Rydberg blockade on a line of 8, at detuning Δ = 4

8 atoms are numbered along a line, and neighbours are blockaded. No such pair may be doubly excited. In units of half the Rabi frequency, H = −Σ σˣᵢ − Δk on the allowed configurations, where k counts excited atoms and Δ = 4. Bound the lowest energy E₀.

Bounds, including those on Hψ/ψ, ⟨k⟩ and the cliques' levels, are rounded outwards (lower ones down, upper ones up) unless marked ≈. Widths come from the printed bounds.

Keeping the blockade only inside the cliques {1,2}, {3,4}, {5,6}, {7,8} enlarges the space, which can only lower the energy. Each clique is then a superatom whose drive grows as √size, with lowest level −(4 + √(16 + 4×2))/2 > −4.45, so E₀ ≥ −4×4.45 = −17.8.

Off-diagonal elements are ≤ 0, so E₀ ≥ min Hψ/ψ for any ψ > 0 (Barta). The N(k) configurations with k excitations leave at most F(k) atoms free to be excited. Take ψ = 2.2ᵏ. Then Hψ/ψ (last column) is lowest for an excited set that leaves the most free:
k | N | such a set | its free atoms | F | −k/2.2 − 4k − 2.2F ≥
0 | 1 | {} | {1…8} | 8 | −17.6
1 | 8 | {1} | {3…8} | 6 | −17.66
2 | 21 | {1,3} | {5,6,7,8} | 4 | −17.71
3 | 20 | {1,3,5} | {7,8} | 2 | −17.77
4 | 5 | {1,3,5,7} | {} | 0 | −17.82
So this ψ gives E₀ ≥ −17.82. From above, ψ = 3.8ᵏ weights the rows by N×14.44ᵏ ≈ 1, 116, 4379, 60,219, 217,390. The unrounded weights give ⟨k⟩ ≥ 3.754, so E₀ ≤ −(4 + 2/3.8)⟨k⟩ ≤ −16.99.

Now let ψ be any function of k. Barta gives E₀ ≥ −17.8 if every ratio r(k) = ψ(k+1)/ψ(k) has F(k)r(k) ≤ 17.8 − 4k − k/r(k−1). Rounding each down:
  r(0) = 17.8/8 → 2.225
  r(1) = (17.8 − 4 − 1/2.225)/6 → 2.225
  r(2) = (17.8 − 8 − 2/2.225)/4 → 2.225
  r(3) = (17.8 − 12 − 3/2.225)/2 → 2.225
and finally 17.8 − 16 − 4/2.225 ≈ 0.0022 ≥ 0. This is a tridiagonal eigenproblem with squared off-diagonals (k+1)F(k) = 8, 12, 12, 8. Rayleigh's upper bound replaces F(k) by its mean (k+1)N(k+1)/N(k), giving 8, 2²×21/8 ≈ 10.5, 3²×20/21 ≈ 8.57, 4²×5/20 ≈ 4.00.

Barta's and Rayleigh's bounds, each optimized separately, with parameters counted after symmetry and widths relative to the 1.3277 that driving provably gains below −16:
  ψ(k), from the two tridiagonal eigenvalues (4 parameters): [−17.7980, −17.0098], 59%
  a factor per excited atom (4 parameters): [−17.7980, −17.2594], 41%
  × a function of k (7 parameters): [−17.7846, −17.2602], 39%
  × a factor per free atom (10 parameters): [−17.3709, −17.3193], 3.9%
  eigenvector (all 55 configurations): [−17.3278, −17.3277]

With 10 parameters, the ψ found by minimizing ⟨H⟩ has min Hψ/ψ ≈ −19.35, while Barta's best ψ has ⟨H⟩ ≈ −17.3027.

Eigenvectors also give E₀ ≥ −16.4036 at Δ = 3.75 and −18.2594 at 4.25. By concavity in Δ, the ground state's ⟨k⟩ lies between 4(17.3277 − 16.4036) = 3.6964 and 4(18.2594 − 17.3277) = 3.7268. So a measurement finds one of the 5 maximum independent sets with probability ≥ ⟨k⟩ − 3 ≥ 0.6964 (numerically 0.74).